Density-matrix bounds for performic acid (HOOCHO) as the C–O2 bond stretches, (8e, 7o)

The model geometry is planar Cs, with these bond lengths in Å: O1–O2 1.40; C–O2 1.32; C–O3 1.20; O1–H1 0.99; C–H2 1.10. Angles: O1–O2–C 113°, O3–C–O2 125°, H2–C–O2 108°, H1–O1–O2 103°. Dihedrals: O1–O2–C–O3 0°, H1–O1–O2–C 0°. From there C–O2 is set to r = 1.1, 1.32, 1.6, 1.9, 2.2 and 2.6 Å, the pieces moving rigidly. At each point H is the Coulomb Hamiltonian of 8 electrons in the 7 natural orbitals of a ¹A′ CASSCF/def2-SVP solution, with 12 inner orbitals (11 a′, 1 a″) kept full. This finite model is defined by its integrals in double precision, and its lower bounds say nothing about the continuum.

Orbitals at 1.32 Å (Cs labels; main atomic weights):
1 (a″): π(C–O2); O2 2p 83%, C 2p 15%
2 (a′): σ(C–O); O3 2p 37%, O2 2p 24%, C 2p 17%
3 (a′): σ(C–O); O2 2p 39%, C 2p 28%, O3 2p 28%
4 (a″): π(C–O3); O3 2p 70%, C 2p 23%
5 (a″): π*(C–O); C 2p 60%, O3 2p 28%
6 (a′): σ*(C–O); C 2s 39%, C 2p 18%, O2 2p 14%
7 (a′): σ*(C–O); C 2p 46%, O3 2p 13%, non-valence 17%

E(r) is H's lowest singlet eigenvalue, in millihartree (mEh) from −263.301 hartree. The correlation energy will mean its depth below the restricted Hartree–Fock solution of H that is reached from Φ, the closed-shell determinant of these orbitals with most weight in that state. How do the lower bounds hold up along this path, and do MP2 or coupled cluster fall below them?

Energy bounds are rounded outwards (lower ones down, upper ones up), and MP2, CCSD and CCSD(T) energies towards E. The bounds' gaps, and the percentages that follow, come from the printed numbers.

⟨H⟩ is linear in the one- and two-electron density matrices (the moments), so its minimum under conditions that every state obeys is a lower bound, here certified in interval arithmetic. The minimizing moments are called the optimum. With annihilators a, occupations n = a†a and their total N, ⟨B†B⟩ ≥ 0 for any linear combination B of monomials aa (D), a†a† (Q) or a†a (G). For aaa (T1) or a†aa (T2), the three-electron terms cancel in ⟨B†B + BB†⟩ ≥ 0. The moments are spin-invariant, and obey the sum rules ⟨X(N − 8)⟩ = ⟨XS_z⟩ = 0 for X = 1 or a†a.

Full CI gives the trial state Ψ (¹A′), which is numerically exact, so the gaps below are the lower bounds' own slack.
r | natural occupations | weight of Φ | correlation energy | E ≤
1.1 Å | 1.99 1.99 1.98 1.97 0.04 0.02 0.01 | 0.96 | 83.1 | −15.938
1.32 Å | 1.99 1.98 1.98 1.95 0.06 0.02 0.02 | 0.95 | 96.4 | −97.277
1.6 Å | 1.99 1.98 1.95 1.94 0.07 0.05 0.02 | 0.93 | 110 | −65.830
1.9 Å | 1.99 1.98 1.94 1.89 0.12 0.07 0.02 | 0.90 | 128 | −12.410
2.2 Å | 1.99 1.97 1.93 1.74 0.28 0.07 0.01 | 0.83 | 155 | 23.276
2.6 Å | 2.00 1.97 1.93 1.47 0.55 0.07 0.01 | 0.70 | 203 | 44.560

Lower bounds, with each gap as a share of the correlation energy:
r | DQ | DQG | DQG+T1 | DQG+T1+T2
1.1 Å | −222 (248%) | −20.69 (5.7%) | −17.379 (1.7%) | −16.134 (0.24%)
1.32 Å | −334 (246%) | −102.58 (5.5%) | −99.125 (1.9%) | −97.543 (0.28%)
1.6 Å | −327 (237%) | −71.81 (5.4%) | −68.19 (2.1%) | −66.146 (0.29%)
1.9 Å | −295 (221%) | −18.83 (5.0%) | −15.33 (2.3%) | −12.793 (0.30%)
2.2 Å | −307 (213%) | 16.24 (4.5%) | 19.42 (2.5%) | 22.767 (0.33%)
2.6 Å | −295 (167%) | 37.77 (3.3%) | 41.14 (1.7%) | 44.041 (0.26%)
mean seconds | 0.1 | 0.3 | 0.6 | 3.4

Next is the DQG optimum, uncertified. An eigenvalue is the least value of a condition's mean square over B with coefficients of norm 1 (– if above −10⁻⁵).
r | DQG gap | largest difference from Ψ's occupations | T1 eigenvalue | T2 eigenvalue | gap closed by T1
1.1 Å | 4.752 | 0.0045 | −0.0023 | −0.0032 | 70%
1.32 Å | 5.303 | 0.0063 | −0.0032 | −0.0046 | 65%
1.6 Å | 5.98 | 0.0087 | −0.0041 | −0.0061 | 61%
1.9 Å | 6.42 | 0.012 | −0.0064 | −0.0098 | 55%
2.2 Å | 7.036 | 0.013 | −0.0058 | −0.010 | 45%
2.6 Å | 6.79 | 0.012 | −0.0079 | −0.013 | 50%

At 1.32 Å, Ψ has the leading weights |2222000⟩ 0.953, |2220200⟩ 0.017, |2112011⟩ 0.0041 (digits are occupations of that point's natural orbitals, in order). The DQG optimum violates T2, for example on orbitals 3 [σ(C–O)], 4 [π(C–O3)], 5 [π*(C–O)] and 6, 7 [σ*(C–O)]. Take B₁ = a†₅↓a₇↑a₆↑, B₂ = a†₄↓a₆↑a₃↑ and B₃ = a†₄↓a₇↑a₃↑ (braces are anticommutators).
rounded mean of | Ψ | DQG
{B₁†, B₁} = (1−n₅↓)n₆↑n₇↑ + n₅↓(1−n₆↑)(1−n₇↑) = n₅↓ − n₅↓n₆↑ − n₅↓n₇↑ + n₆↑n₇↑ | 0.0215 | 0.0230
{B₂†, B₂} = n₃↑(1−n₄↓)n₆↑ + (1−n₃↑)n₄↓(1−n₆↑) | 0.0053 | 0.0052
{B₃†, B₃} = n₃↑(1−n₄↓)n₇↑ + (1−n₃↑)n₄↓(1−n₇↑) | 0.0059 | 0.0043
{B₁†, B₂} = −[n₆↑ + (1−n₆↑)]a†₄↓a†₇↑a₅↓a₃↑ = −a†₄↓a†₇↑a₅↓a₃↑ | −0.0035 | −0.0039
{B₁†, B₃} = [n₇↑ + (1−n₇↑)]a†₄↓a†₆↑a₅↓a₃↑ = a†₄↓a†₆↑a₅↓a₃↑ | −0.0048 | −0.0059
{B₂†, B₃} = [n₃↑(1−n₄↓) − (1−n₃↑)n₄↓]a†₆↑a₇↑ = (n₃↑ − n₄↓)a†₆↑a₇↑ | −0.0027 | −0.0039
For B = B₁ + 2B₂ + 2B₃, the last column gives ⟨B†B + BB†⟩ = 0.0230 + 4×0.0052 + 4×0.0043 − 4×0.0039 − 4×0.0059 − 8×0.0039 = −0.0094, against 0.0115 in Ψ. Alone, this 3×3 block gives E ≥ −102.49, closing 1.7% of the gap.

That optimum also violates T1, for example on orbitals 3 [σ(C–O)] and 6, 7 [σ*(C–O)]. For B = a₇↑a₆↑a₃↑, {B†, B} = n₃↑n₆↑n₇↑ + (1−n₃↑)(1−n₆↑)(1−n₇↑) = 1 − n₃↑ − n₆↑ − n₇↑ + n₃↑n₆↑ + n₃↑n₇↑ + n₆↑n₇↑ has the mean 0.0002 in Ψ, but −0.0008 in that optimum. Alone, this inequality gives E ≥ −102.51, closing 1.3% of the gap.

At 2.2 Å, where the DQG gap is largest in mEh, Ψ has the leading weights |2222000⟩ 0.826, |2220200⟩ 0.118, |2202020⟩ 0.019. The DQG optimum violates T2, for example on orbitals 1 [O2 2pπ], 3 [π(C–O3)] and 6 [π*(C–O3)]. For B = a†₁↓a₆↑a₃↑, {B†, B} = (1−n₁↓)n₃↑n₆↑ + n₁↓(1−n₃↑)(1−n₆↑) = n₁↓ − n₁↓n₃↑ − n₁↓n₆↑ + n₃↑n₆↑ has the mean 0.0009 in Ψ, but −0.0012 in that optimum. Alone, this inequality gives E ≥ 16.28, closing 0.6% of the gap.

That optimum also violates T1, for example on orbitals 2 [mixed], 5 [σ*(C–O2)] and 7 [outer O3 p]. For B = a₇↑a₅↑a₂↑, {B†, B} = n₂↑n₅↑n₇↑ + (1−n₂↑)(1−n₅↑)(1−n₇↑) = 1 − n₂↑ − n₅↑ − n₇↑ + n₂↑n₅↑ + n₂↑n₇↑ + n₅↑n₇↑ has the mean 0.0009 in Ψ, but −0.0010 in that optimum. Alone, this inequality gives E ≥ 16.27, closing 0.4% of the gap.

At 2.6 Å, Ψ has the leading weights |2222000⟩ 0.697, |2220200⟩ 0.252, |2202020⟩ 0.016. The DQG optimum violates T1, for example on orbitals 3 [π(C–O3)], 4 [σ(C–O2)], 5 [σ*(C–O2)] and 6 [π*(C–O3)]. Take B₁ = a₅↑a₃↓a₃↑ and B₂ = a₆↑a₄↓a₃↑.
rounded mean of | Ψ | DQG
{B₁†, B₁} = n₃↑n₃↓n₅↑ + (1−n₃↑)(1−n₃↓)(1−n₅↑) = 1 − n₃↑ − n₃↓ − n₅↑ + n₃↑n₃↓ + n₃↑n₅↑ + n₃↓n₅↑ | 0.2721 | 0.2767
{B₂†, B₂} = n₃↑n₄↓n₆↑ + (1−n₃↑)(1−n₄↓)(1−n₆↑) | 0.0018 | −0.0003
{B₁†, B₂} = [n₃↑ + (1−n₃↑)]a†₃↓a†₅↑a₆↑a₄↓ = a†₃↓a†₅↑a₆↑a₄↓ | 0.0114 | 0.0187
The last column's −0.0003 for B₂ is already impossible, and the cross term makes it worse. For B = B₁ − 9B₂, ⟨B†B + BB†⟩ = 0.2767 − 81×0.0003 − 18×0.0187 = −0.0842, against 0.2127 in Ψ. Alone, this 2×2 block gains next to nothing.

MP2, CCSD (iterated from the CISD amplitudes) and CCSD(T) are floating-point values for the same H, on the restricted Hartree–Fock solution that Φ relaxes to. A ? means that the printed bounds do not decide. Unmarked values lie above E.
r | HOMO–LUMO gap (hartree) | MP2 | CCSD | CCSD(T)
1.1 Å | 0.89 | −1.9 | −14.69 | −15.65
1.32 Å | 0.81 | −79.2 | −95.65 | −96.87
1.6 Å | 0.75 | −41.4 | −63.8 | −65.16
1.9 Å | 0.67 | 21.3 | −9.4 | −11.31
2.2 Å | 0.47 | 69.7 | 29.2 | 24.62
2.6 Å | 0.33 | 112.2 | 53.1 | 44.22 ?
None of the values shown falls below a lower bound.

One point's lower bound and another's upper bound enclose E(2.6 Å) − E(1.32 Å), which the trial energies put at 141.837.
conditions | at least | at most | width over that
DQG | 37.77 − (−97.277) = 135.047 | 44.560 − (−102.58) = 147.14 | 8.5%
DQG+T1 | 41.14 − (−97.277) = 138.417 | 44.560 − (−99.125) = 143.685 | 3.7%
DQG+T1+T2 | 44.041 − (−97.277) = 141.318 | 44.560 − (−97.543) = 142.103 | 0.55%
DQG proves that 1.32 Å is the lowest of these points in this orbital space, whereas DQ cannot rule out 1.1 Å, 1.6 Å, 1.9 Å, 2.2 Å or 2.6 Å.